Gap of a valence-bond solid of spins 2 and 1

An infinite chain repeats the sites A, B, C, D, of spins 2, 1, 1, 2. H = Σhᵢ has P(3) on AB, P(2) on BC, P(3) on CD and P(2) + 3P(3) + 9P(4) on DA, where P(J) projects two neighbours on total spin J. Bound the bulk gap Δ.

All bounds are rounded outwards (lower ones down, upper ones up). The percentage width comes from the printed bounds, as does the percentage after “at least”, which is rounded down.

The ground state Ω has n = 1, 1, 1, 3 spin-½ singlets on AB, BC, CD, DA, which caps J at 2, 1, 2, 1, and is unique by the AKLT argument. With x = Sᵢ·Sᵢ₊₁:
AB, CD: J = 1, 2, 3 has x = −3, −1, 2, so h = (x + 3)(x + 1)/15
BC: J = 0, 1, 2 has x = −2, −1, 1, so h = (x + 2)(x + 1)/6
DA: J = 0, 1, 2, 3, 4 has x = −6, −5, −3, 0, 4, so h = (x + 6)(x + 5)(2x² − 8x + 63)/630

Upper bounds. The single mode ΣuᵢSᵢᶻΩ is orthogonal to Ω. Sᵢᶻ raises a bond's total spin J by at most 1, so the bond costs K|uᵢ − uᵢ₊₁|², with K the product of the top J's probability, the mean squared matrix element and the first penalty. Correlations are ⟨SᵢᶻSⱼᶻ⟩ = (Sᵢ+1)(Sⱼ+1)/3 times −n/(n+2) for each bond between.
bond | J: probability | squared element | K | −n/(n+2)
AB | 1: 1/2, 2: 1/2 | 2 → 3: 14/45 | 7/45 | −1/3
BC | 0: 1/3, 1: 2/3 | 1 → 2: 5/18 | 5/27 | −1/3
CD | 1: 1/2, 2: 1/2 | 2 → 3: 14/45 | 7/45 | −1/3
DA | 0: 2/5, 1: 3/5 | 1 → 2: 7/6 | 7/10 | −3/5
For uᵢ = (−1)ⁱ a cell has energy 646/135 and squared norm 182/11, so Δ ≤ 0.290. Multiplying uᵢ by 2, 3, 3, 2 on A, B, C, D changes these to 1154/45 and 996/11, so Δ ≤ 0.284. Optimizing a plane wave that alters Ω's matrix-product tensors on 1, 2, 3, 4 sites (14, 48, 152, 698 parameters, 2 s) gives Δ ≤ 0.273, 0.2473, 0.24642, 0.24632 at a phase per cell of 0. On 3 sites, waves with Sᶻ = 0, 1, 2 give 0.24642, 0.24642, 0.619.

On three sites the penalized spins of the two bonds overlap by 6j symbols. The lowest sectors of h₁ + h₂ with several states in which both bonds can be penalized:
sites | total spin | bond spins | overlaps | least nonzero level
ABC | 2 | 3 × 2 | [[1/√15]] | 15E² − 30E + 14 = 0, E = (15 − √15)/15
ABC | 3 | 3 × 2 | [[√3/3]] | 3E² − 6E + 2 = 0, E = (3 − √3)/3
CDA | 1 | 3 × 2 | [[1/√15]] | 15E² − 30E + 14 = 0, E = (15 − √15)/15
CDA | 2 | 3 × 2,3 | [[√10/5,1/5]] | 25E³ − 125E² + 162E − 42 = 0, E = 0.3445
CDA | 3 | 3 × 2,3,4 | [[2√210/35,√30/10,1/√70]] | 35E³ − 490E² + 1760E − 1689 = 0, E = 1.566
BCD has the same least levels as ABC.
DAB has the same least levels as CDA.
Over all sectors, listed or not, the nonzero levels are at least 0.4226 on ABC and BCD; 0.3445 on CDA and DAB. As H² ≥ Σ(hᵢ + hᵢ₊₁)² − Σhᵢ², and h² is at most its largest weight times h, H² ≥ γH holds with γ, set by DA, equal to 0.3445 + 0.3445 − 9, which is not positive.

Lower bounds. Let εₘ be the least nonzero level of m consecutive terms with open ends. Terms more than 1 apart commute, so their products are ≥ 0, and ‖h‖ ≤ 9. Squaring the block and adding its translates, as Knabe did, then gives Δ ≥ (mεₘ − 9)/(m − 1), which no length below makes positive. More flexibly, a semidefinite program makes Σᵢⱼhᵢhⱼ/(m − |i − j|) − γΣhᵢ/m + Y⊗1 − 1⊗Y ≥ 0 on the block, where Y acts on the excited states of m − 1 terms, within each total spin. Over all translates Y cancels and only distant products are missing, so H² ≥ γH and Δ ≥ γ.
m | largest matrix | εₘ ≥ | its total spin and sites | unknowns in Y | γ | seconds
2 | 3 | 0.3445 | 2, CDA | 6 | fails (≈ −0.25) | 0.04
3 | 9 | 0.2874 | 2, CDAB | 56 | 0.173 | 0.2
4 | 33 | 0.2809 | 2, BCDAB | 515 | 0.2424 | 0.5
5 | 135 | 0.2781 | 3, ABCDAB | 6024 | 0.24550 | 47
6 | 382 | 0.2729 | 2, CDABCDA | – | not run | 1

What mattered at m = 4. Each version of that inequality is limited by a worst block state (uncertified), whose products at distance 0, 1, … add up to about the best γ, in units of its energy. With Y = 0 it has 15, 35, 35, 15% of its energy on successive terms (averaged over degenerate states), whereas Y forces equal shares, on average over where the block starts.
version | % of its energy in the leading parts of h | products by distance | γ
Y = 0 | DA(2): 43, AB(3): 24, CD(3): 24, BC(2): 8, the rest: 1 | 1.0115, −1.0330, 0.1027, 0.0009 | 0.0820
no products beyond distance 1 | DA(2): 33, AB(3): 25, CD(3): 25, BC(2): 16, the rest: 1 | 1.0147, −0.9781 | 0.0366
full | DA(2): 34, AB(3): 25, CD(3): 25, BC(2): 16, the rest: <1 | 1.007, −0.856, 0.090, 0.002 | 0.2424

So 0.24550 ≤ Δ ≤ 0.24632, a width of 0.33% of the upper bound. The bound from the best explicit u above is too high by at least 15%.